Weighted clusters for the spin-1 bilinear-biquadratic model on a 1/4-depleted square lattice, J = (1, 1), b = 0.8

Spins 1 sit on an infinite square lattice with 1/4 of its sites removed. Its 2D cell has three sites (A1, A2, B), and A2(1,0) is A2 shifted by (1,0) cells. Each cell's four bonds form two symmetry classes:
class 1, J₁ = 1: A1–A2, A1–A2(1,0) (making chains)
class 2, J₂ = 1: A1–B(0,−1), A2–B (making three-site paths)
H = Σ J [Sᵢ·Sⱼ + b (Sᵢ·Sⱼ)²] counts each bond once, with b = 0.8 and ħ = 1. Bound the ground-state energy per site, e.

Bounds are rounded outwards (lower ones down, upper ones up). Unless stated otherwise, gaps and percentages come from the printed numbers.

Let c₁, c₂ be the means of ⟨S·S⟩ over each class and q₁, q₂ those of ⟨(S·S)²⟩ over each class. Then e = (2/3)c₁ + (2/3)c₂ + (8/15)q₁ + (8/15)q₂. One bond has S·S = −2, −1, 1 at total spin 0, 1, 2, with levels 1.2, −0.2, 1.8. Term by term, e ≥ −(4/3) × 0.2 > −0.2667.

Any state bounds e from above. These repeat a unit along the given cell vectors, perhaps with commuting or disjoint gates on top, so that interval arithmetic can evaluate them on the infinite lattice.
optimized unit | repeated by | e ≤
six unentangled spins | (1,2) (1,0) | 0.8 + 10⁻⁶
one 9-site cluster | (2,1) (1,−1) | 0.4178
one 9-site cluster joined by three 3-site gates | (2,1) (1,−1) | 0.3445

For Anderson's cluster bound, spread one cell's total couplings, 2 for c₁, 2 for c₂, 1.6 for q₁ and 1.6 for q₂, over the matching terms in a cluster, to make an operator W. Averaged over its symmetry copies, ⟨W⟩ = 3e in the ground state, so e ≥ λ/3 for its lowest eigenvalue λ. The weights can be tuned, and other terms added with weights that cancel over equivalent places, since neither changes that average. These are five of 23 clusters tried with tuned weights, each the best trade-off of bound and simplicity in its size range, except IV, picked as a weaker contrast:
I, A1 with its three neighbours and one further site: A1, B(0,−1), A2(0,−1), A2, A2(1,0)
II, A1 with its three neighbours and two further sites: A1, B(0,−1), A2, A2(1,0), B, B(1,0)
III, a class-1 bond with its four neighbours and two further sites: A1, A2, B, B(0,−1), A1(−1,0), A2(1,0), A1(0,1), A2(0,−1)
IV, an octagon: A1, A2, B, A1(0,1), A2(1,1), A1(1,1), B(1,0), A2(1,0)
V, a class-1 bond with its four neighbours and four further sites: A1, A2, B, B(0,−1), A1(−1,0), A2(1,0), B(1,0), B(−1,−1), A1(0,1), A2(0,−1)

The table has certified lower bounds on e, with the number of free weights in brackets. The gap is from a row's best bound to the best trial state's energy, relative to 1.0777, that state's depth below the infinite-temperature energy 64/45.
cluster | sites | bonds by class | equal weights | tuned weights | added pair terms | added four-site terms | gap | seconds
I | 5 | 2+2 | 0.0770 | 0.1731 (2) | none free | none free | 16% | 0.2
II | 6 | 2+3 | 0.1430 | 0.1648 (2) | 0.1883 (4) | none free | 14% | 0.2
III | 8 | 3+4 | 0.1429 | 0.2148 (4) | 0.2303 (8) | 0.2319 (14) | 10% | 1
IV | 8 | 4+4 | 0.1369 | none free | none free | none free | 19% | 0.1
V | 10 | 3+6 | 0.1349 | 0.2227 (6) | 0.2414 (20) | not run | 9.6% | 28
On V, tuned weights close 42% of the gap from 0.1349 and added pair terms 8.9%. The 6 sites of II beat the 8 of IV by 0.0514.

Number the sites of V from 1 to 10. Each row's terms share its weight evenly.
for | terms | equal weight | mean in a ground state of that W | tuned weight
c₁ | 1–2 | 2/3 | −0.698 | 1.04
c₁ | 1–6, 2–5 | 4/3 | −0.902 | 0.96
c₂ | 1–4, 2–3 | 2/3 | −0.566 | 1.42
c₂ | 3–9, 4–10 | 2/3 | −0.981 | 0.35
c₂ | 5–8, 6–7 | 2/3 | −0.968 | 0.23
q₁ | 1–2 | 8/15 | 1.277 | 0.84
q₁ | 1–6, 2–5 | 16/15 | 1.140 | 0.76
q₂ | 1–4, 2–3 | 8/15 | 1.338 | 1.06
q₂ | 3–9, 4–10 | 8/15 | 1.043 | 0.37
q₂ | 5–8, 6–7 | 8/15 | 1.093 | 0.17
Equal weights let c₂ be −0.981 on 3–9 but −0.566 on the equivalent 1–4. Tuning gives these two terms the weights 0.18 and 0.71, and both means become −0.854 in a mixture of the tuned W's lowest states. For total Sᶻ = 0, 1, 2, 3, 4, W's lowest levels are 0.6682, 0.6691, 0.6785, 0.7671, 0.8620, and no other sector goes below the least of them. With these rounded weights, interval Cholesky factorization proves W ≥ 0.6682, so e ≥ 0.2227.

That optimum still tells apart operators that the lattice makes equivalent. Added terms equalize the sets (a), (b) and (c) in turn, each the best of up to four tried, using six of the 14 further free weights.
set | added terms | mean just before its turn | weight
(a) | S·S on 1–3, 2–4 | −0.007 | 0.042
(a) | S·S on 1–7, 2–8 | −0.059 | 0.172
(a) | S·S on 3–5, 4–6 | −0.266 | −0.214
(b) | S·S on 1–8, 2–7 | 0.209 | 0.008
(b) | S·S on 3–6, 4–5 | 0.098 | 0.027
(b) | S·S on 7–9, 8–10 | −0.354 | −0.035
(c) | (S·S)² on 1–3, 2–4 | 1.281 | 0.032
(c) | (S·S)² on 1–7, 2–8 | 1.341 | 0.173
(c) | (S·S)² on 3–5, 4–6 | 1.174 | −0.205
The ten earlier weights are now 0.968, 1.032, 1.654, 0.308, 0.038, 0.748, 0.852, 1.268, 0.29, 0.042. With this rounding, W ≥ 0.7183, so e ≥ 0.2394, a gain of 0.0167. With unrounded weights, the three steps bring 43%, 18% and 39% of the gain. The table's 0.2414 comes from a separate certificate, with all 20 free weights tuned to seven decimals.

The best lower bound is the table's entry for V with added pair terms, whose certificate isn't printed. So 0.2414 ≤ e ≤ 0.3445, which is 0.4555 to 0.5586 below the unentangled state's 0.8. Diagonalizing 12 sites with periods (2,0) (1,2) gives an uncertified 0.2657.
uncertified mean | optimum of cluster V | best trial state | difference × coefficient in e
c₁ | −0.7107 | −0.6606 | 0.0334
c₂ | −0.8613 | −0.9017 | −0.0269
q₁ | 1.2494 | 1.3901 | 0.0750
q₂ | 1.1682 | 1.2087 | 0.0216
The last column adds up to 0.1031, which is cluster V's gap.

Retuning cluster III, without added terms, at other values of b gives these bounds, beside its uncertified means:
b | e ≥ | c₁ | c₂ | q₁ | q₂
0.2 | −1.1416 | −1.24 | −1.38 | 2.19 | 2.36
0.4 | −0.5583 | −1.17 | −1.31 | 2.02 | 2.07
0.6 | −0.1266 | −0.87 | −1.02 | 1.48 | 1.34
1 | 0.5171 | −0.65 | −0.77 | 1.12 | 1.08
1.2 | 0.8046 | −0.60 | −0.74 | 1.08 | 1.05
1.6 | 1.3632 | −0.55 | −0.72 | 1.05 | 1.02
Used as a trial state at another b, the original ground state has energy e + ((2/3)q₁ + (2/3)q₂)(b − 0.8), which can't be below that row's bound. Since e ≤ 0.3445, b = 0.4 gives (2/3)q₁ + (2/3)q₂ ≤ (−0.5583 − 0.3445)/(−0.4) ≤ 2.257.